Stark shift of 4-pyranone at 8 kV/cm

Treat 4-pyranone (SMILES O=c1ccocc1) as a rigid rotor with principal axes a, b and c, ignoring nuclear spin. Its calculated dipole (B3LYP/def2-SVPD) is 4.12 D along the a axis. With no angular momentum about the field, a state is a function of the field's direction n = (x, y, z) in the frame (a, b, c). In GHz, with its rounded rotational constants, a coupling of 0.5034 per D·kV/cm and L = −i n×∇ on the unit sphere,

H = 5.85 L_x² + 2.7 L_y² + 1.85 L_z² − 16.6x.

Bound its lowest eigenvalue E, and how well 8 kV/cm orients the dipole. All claims are about this model, not about experiment.

Bounds, including derived ones and any figure marked "at least", are rounded outwards (lower ones down, upper ones up). Gaps and percentages come from the printed bounds.

The field term alone gives E ≥ −16.6. To use the kinetic energy, take Barta's bound E ≥ min Hψ/ψ with ψ = exp(k·n). The linear part of this local energy is (4.55k_x − 16.6)x, when k_y = k_z = 0, and the rest is −5.85(n×k)_x² − 2.7(n×k)_y² − 1.85(n×k)_z². Cancelling the linear part, with k ≈ (3.65, 0, 0), proves E ≥ −36.0, worse than before. The better choice k = (1.5, 0, 0) has

Hψ/ψ ≈ −9.775x − 4.1625y² − 6.075z².

Add 6.076(x² + y² + z² − 1), which is zero, and complete the squares:

6.076(x − 0.8044)² + 1.913y² + 0.001z² − 10.0075.

Done in exact fractions, this gives E ≥ −10.008.

From above, k = (1.9, 0, 0) has |⟨n⟩| = coth 2|k| − 1/(2|k|) = 0.737844, with |k| = 1.90000, and energy (0.737844/1.90000)(2.275·1.9² − 16.6·1.9). Hence E ≤ −9.058.

For a convergent ladder, keep the spherical harmonics up to J, and within the rest replace the field term by its minimum, −16.6. That lowers H and leaves only shell J + 1 coupled; higher shells lie above 1.85(J + 2)(J + 3) − 16.6. At J = 0 the coupled levels solve E = −16.6²/[3(−12.05 − E)], the rest of shell 1 lies at −8.90 and −8.05, and the bound is the least of all these.

J | lower | Ritz (upper) | gap/|E| | time
0 | −18 | 0 | 198% | 5 ms
1 | −11.8 | −7.5 | 47% | 4 ms
2 | −9.24 | −8.95 | 3.2% | 5 ms
3 | −9.1037 | −9.0954 | 0.091% | 7 ms
4 | −9.10112 | −9.10098 | 0.0015% | 6 ms
5 | −9.1010905 | −9.1010892 | 1.4×10⁻⁵% | 8 ms
6 | −9.1010903 | −9.1010902 | 1.1×10⁻⁶% | 10 ms

So the exponentials miss E by 10% from below and 0.47% from above, and the ladder passes them at J = 2 and J = 3. Second-order perturbation theory, −(16.6²/4.55)/3 = −20.2, is too low by at least 11. Harmonic libration about the field, with quanta 7.837 and 9.468, gives half their sum less 16.6, or −7.948, too high by at least 1.1.

E is concave in the field, and its slope against the relative field is −16.6⟨cos⟩, for the angle between dipole and field. At 7.92 and 8.08 kV/cm it is at least −8.9789 and −9.22352, against at most −9.10109 midway. So (−8.9789 + 9.10109)/0.01 ≤ 16.6⟨cos⟩ ≤ (−9.10109 + 9.22352)/0.01, and for 4-pyranone ⟨cos⟩ lies in [0.7360, 0.7376]. The next eigenvalue of this H, 4.55 above E without a field, lies in [2.577450, 2.577451] by the last row's matrices, which is 11.6785 to 11.6786 above it.

Gaps and ratios use the printed bounds unless stated. Intermediate decimals and uncertified values are each rounded from full precision. The comparisons with E use the table's best bounds, which are tighter than the worked exponentials'.